Two-electron density-matrix bounds for thioacetone (C₃H₆S) with C1–C2 at 3 Å, (6e, 6o)

The model geometry is C2v, with these bond lengths in Å: C1–C2, C2–C3 1.49; C2–S 1.62; C1–H1, C1–H3, C3–H5, C3–H6 1.09; C1–H2, C3–H4 1.09. Angles: C3–C2–C1 117°, H2–C1–C2 111°, H1–C1–C2 110°. Dihedrals: H1–C1–C2–C3 −59°, C3–C2–C1–H2 180°, S–C2–C1–H2 0°. From there C1–C2 is set to 3 Å, the pieces moving rigidly. H is the Coulomb Hamiltonian of 6 electrons in the 6 natural orbitals of a ¹A′ CASSCF/6-31G solution, with 17 inner orbitals (14 a′, 3 a″) kept full. This finite model is defined by its integrals in double precision, and its lower bounds say nothing about the continuum.

Orbitals (Cs labels; main atomic weights):
1 (a′): σ(C2–S); S 3p 52%, C2 2p 28%
2 (a″): π(C2–S); S 3p 62%, C2 2p 38%
3 (a′): σ(C1–C2); C1 2p 43%, C2 2p 35%
4 (a′): σ*(C1–C2); C1 2p 43%, C2 2p 32%
5 (a″): π*(C2–S); C2 2p 60%, S 3p 38%
6 (a′): σ*(C2–S); S 3p 42%, C2 2p 30%

The determinant Φ with occupations |222000⟩ lies at −514.2786 hartree. E is H's lowest singlet eigenvalue, in millihartree (mEh) from there, and −E will be called the correlation energy. How closely does each positivity condition bound E, and what does it forbid?

Energy bounds are rounded outwards (lower ones down, upper ones up). The gaps and percentages that follow come from the printed numbers, and are rounded down where marked ≥.

⟨H⟩ is linear in the one- and two-electron density matrices (the moments), so its minimum under conditions that every state obeys is a lower bound, here certified in interval arithmetic. The minimizing moments are called the optimum. With annihilators a, occupations n = a†a and their total N, ⟨B†B⟩ ≥ 0 for any linear combination B of monomials aa (D), a†a† (Q) or a†a (G). For aaa (T1) or a†aa (T2), the three-electron terms cancel in ⟨B†B + BB†⟩ ≥ 0. The moments are spin-invariant, and obey the sum rules ⟨X(N − 6)⟩ = ⟨XS_z⟩ = 0 for X = 1 or a†a. So the 6 electrons form 6 singlet and 9 triplet pairs, as do the 6 holes. The 204 distinct moments fill blocks of these sizes.
operators | A′ | A″
D, Q, spin 0 | 13 | 8
D, Q, spin 1 | 7 | 8
G, spin 0 | 20 | 16
G, spin 1 | 20 | 16
T1, spin 1/2 | 36 | 34
T1, spin 3/2 | 8 | 12
T2, spin 1/2 | 112 | 104
T2, spin 3/2 | 44 | 46

H couples Φ by V = 179 mEh to a function with occupations |220200⟩ that lies Δ = 199 above it, so those two alone reach about Δ/2 − √(V² + Δ²/4) = −105. Full CI (95 ¹A′ functions) gives a state Ψ with the leading weights |222000⟩ 0.694, |220200⟩ 0.232, |202020⟩ 0.027, |211110⟩ 0.013, |112011⟩ 0.0093, |200220⟩ 0.0093 and occupations 1.970, 1.895, 1.491, 0.510, 0.106, 0.028. Ψ proves E ≤ −171.685 and is numerically exact, so a lower bound's gap to that is its own slack. Among cheaper upper bounds, CISD (31 functions) gives −151, CISDT (64 functions) gives −153.2 and CISDTQ (89 functions) gives −170.95.

In the ladder, Pauli caps each spin orbital at one electron. An eigenvalue is the least value of a condition's mean square over B with coefficients of norm 1, and the last column has those below −10⁻⁵ of the next two conditions, at each optimum.
conditions | E ≥ | gap | gap over −E | seconds | eigenvalues
D | −1424 | 1252.315 | 729% | 0.02 | Q −2.0, G −6.0
D+Pauli | −1141 | 969.315 | 565% | 0.02 | Q −0.99, G −3.7
DQ | −540 | 368.315 | 215% | 0.03 | G −1.5, T1 −0.38
DG | −183.46 | 11.775 | 6.9% | 0.04 | Q −0.061, T1 −0.060
DQG | −180.02 | 8.335 | 4.9% | 0.05 | T1 −0.017, T2 −0.026
DQG+T1 | −173.93 | 2.245 | 1.3% | 0.09 | T2 −0.0035
DQG+T2 | −172.243 | 0.558 | 0.33% | 0.4 | T1 −0.00007
DQG+T1+T2 | −172.231 | 0.546 | 0.32% | 0.4 | –

D alone lets orbital 1 [σ(C2–S)] hold 2.92 electrons, and Pauli closes 23% of the D gap.

The D+Pauli optimum violates Q, for example on orbital 1 [σ(C2–S)]. For B = a†₁↑a†₁↓, B†B = (1−n₁↑)(1−n₁↓) = 1 − n₁↑ − n₁↓ + n₁↑n₁↓ has the mean 0.007 in Ψ, but −0.943 in that optimum. In all, Q closes 62% of the D+Pauli gap. Imposing this inequality alone gives E ≥ −1021, or 20% of the gain from Q.

The DQ optimum violates G, for example on orbitals 1 [σ(C2–S)], 3 [σ(C1–C2)], 4 [σ*(C1–C2)] and 6 [σ*(C2–S)]. Take B₁ = a†₃↑a₁↓ and B₂ = a†₄↑a₆↓.
rounded mean of | Ψ | DQ
B₁†B₁ = n₁↓(1−n₃↑) = n₁↓ − n₁↓n₃↑ | 0.250 | 0.162
B₂†B₂ = (1−n₄↑)n₆↓ = n₆↓ − n₄↑n₆↓ | 0.010 | −0.039
B₁†B₂ = a†₁↓a₃↑a†₄↑a₆↓ = a†₁↓a†₄↑a₆↓a₃↑ | −0.002 | 0.198
The last column's −0.039 for B₂ is already impossible, and the cross term makes it worse. For B = B₁ − B₂, ⟨B†B⟩ = 0.162 − 0.039 − 2×0.198 = −0.273, against 0.264 in Ψ. In all, G closes 98% of the DQ gap. Imposing this 2×2 block alone gives E ≥ −523, or 4.7% of the gain from G. All of G on these 4 orbitals gives E ≥ −428, or 31% of that gain.

The DG optimum violates Q, for example on orbitals 1 [σ(C2–S)], 3 [σ(C1–C2)] and 4 [σ*(C1–C2)]. Take B₁ = a†₁↑a†₁↓ and B₂ = a†₃↑a†₄↓.
rounded mean of | Ψ | DG
B₁†B₁ = (1−n₁↑)(1−n₁↓) = 1 − n₁↑ − n₁↓ + n₁↑n₁↓ | 0.007 | 0.008
B₂†B₂ = (1−n₃↑)(1−n₄↓) = 1 − n₃↑ − n₄↓ + n₃↑n₄↓ | 0.004 | 0.004
B₁†B₂ = a₁↓a₁↑a†₃↑a†₄↓ = a†₃↑a†₄↓a₁↓a₁↑ | 0.000 | −0.026
In the last column the cross term's size exceeds the Cauchy–Schwarz limit √(0.008×0.004) = 0.006. For B = B₁ + B₂, ⟨B†B⟩ = 0.008 + 0.004 − 2×0.026 = −0.040, against 0.011 in Ψ. In all, Q closes 29% of the DG gap. Imposing this 2×2 block alone gives E ≥ −183.16, or 8.7% of the gain from Q. All of Q on these 3 orbitals gives E ≥ −182.26, or 35% of that gain.

The DQG optimum violates T1, for example on orbitals 2 [π(C2–S)], 3 [σ(C1–C2)], 4 [σ*(C1–C2)] and 5 [π*(C2–S)]. Take B₁ = a₄↓a₄↑a₂↑ and B₂ = a₅↓a₄↑a₃↑ (braces are anticommutators).
rounded mean of | Ψ | DQG
{B₁†, B₁} = n₂↑n₄↑n₄↓ + (1−n₂↑)(1−n₄↑)(1−n₄↓) = 1 − n₂↑ − n₄↑ − n₄↓ + n₂↑n₄↑ + n₂↑n₄↓ + n₄↑n₄↓ | 0.268 | 0.271
{B₂†, B₂} = n₃↑n₄↑n₅↓ + (1−n₃↑)(1−n₄↑)(1−n₅↓) | 0.010 | 0.004
{B₁†, B₂} = [n₄↑ + (1−n₄↑)]a†₂↑a†₄↓a₅↓a₃↑ = a†₂↑a†₄↓a₅↓a₃↑ | −0.043 | −0.058
In the last column the cross term's size exceeds the Cauchy–Schwarz limit √(0.271×0.004) = 0.033. For B = B₁ + 4B₂, ⟨B†B + BB†⟩ = 0.271 + 16×0.004 − 8×0.058 = −0.129, against 0.084 in Ψ. In all, T1 closes 73% of the DQG gap. Imposing this 2×2 block alone gives E ≥ −179.56, or 7.6% of the gain from T1. All of T1 on these 4 orbitals gives E ≥ −178.70, or 22% of that gain.

The DQG optimum violates T2, for example on orbitals 2 [π(C2–S)], 3 [σ(C1–C2)], 4 [σ*(C1–C2)] and 5 [π*(C2–S)]. Take B₁ = a†₂↓a₅↑a₃↑ and B₂ = a†₃↓a₄↑a₃↑.
rounded mean of | Ψ | DQG
{B₁†, B₁} = (1−n₂↓)n₃↑n₅↑ + n₂↓(1−n₃↑)(1−n₅↑) = n₂↓ − n₂↓n₃↑ − n₂↓n₅↑ + n₃↑n₅↑ | 0.262 | 0.261
{B₂†, B₂} = n₃↑(1−n₃↓)n₄↑ + (1−n₃↑)n₃↓(1−n₄↑) | 0.010 | 0.003
{B₁†, B₂} = −[n₃↑ + (1−n₃↑)]a†₃↓a†₅↑a₄↑a₂↓ = −a†₃↓a†₅↑a₄↑a₂↓ | 0.043 | 0.058
In the last column the cross term's size exceeds the Cauchy–Schwarz limit √(0.261×0.003) = 0.028. For B = B₁ − 3B₂, ⟨B†B + BB†⟩ = 0.261 + 9×0.003 − 6×0.058 = −0.060, against 0.094 in Ψ. In all, T2 closes 93% of the DQG gap. Imposing this 2×2 block alone gives E ≥ −179.49, or 6.8% of the gain from T2. All of T2 on these 4 orbitals gives E ≥ −178.09, or 25% of that gain.

T2 closes 76% of the DQG+T1 gap. Its eigenvalue −0.0035 at that optimum belongs to B = 0.51 n₅↑a₂↑ + 0.39 n₅↓a₂↑ − 0.24 a†₂↓a₅↓a₅↑ + 0.23 a†₃↓a₃↑a₂↓ + 0.23 a†₄↓a₅↓a₃↑ + …

The optima's moments, here and above, are uncertified. In this selection, n with no arrow counts both spins, and S is an orbital's spin.
rounded mean of | Ψ | DQG+T1+T2 | DQG+T1 | DQG | DQ
n₁ | 1.970 | 1.969 | 1.968 | 1.964 | 1.639
n₂ | 1.895 | 1.894 | 1.890 | 1.880 | 1.624
n₃ | 1.491 | 1.491 | 1.493 | 1.492 | 1.243
n₄ | 0.510 | 0.510 | 0.508 | 0.509 | 0.758
n₅ | 0.106 | 0.107 | 0.111 | 0.123 | 0.376
n₆ | 0.028 | 0.029 | 0.030 | 0.032 | 0.360
a†₄↑a†₄↓a₃↓a₃↑ | −0.425 | −0.424 | −0.425 | −0.430 | −0.202
a†₅↑a†₅↓a₂↓a₂↑ | −0.185 | −0.185 | −0.189 | −0.199 | −0.351
a†₆↑a†₆↓a₁↓a₁↑ | −0.073 | −0.075 | −0.078 | −0.084 | −0.168
S₄·S₅ | −0.010 | −0.010 | −0.010 | −0.009 | −0.064
S₂·S₃ | −0.009 | −0.009 | −0.009 | −0.007 | −0.064

So −172.231 ≤ E ≤ −171.685. CISD provably holds at least 151/180.02 ≥ 83.8% of the correlation energy by DQG, and 151/172.231 ≥ 87.6% by DQG+T1+T2.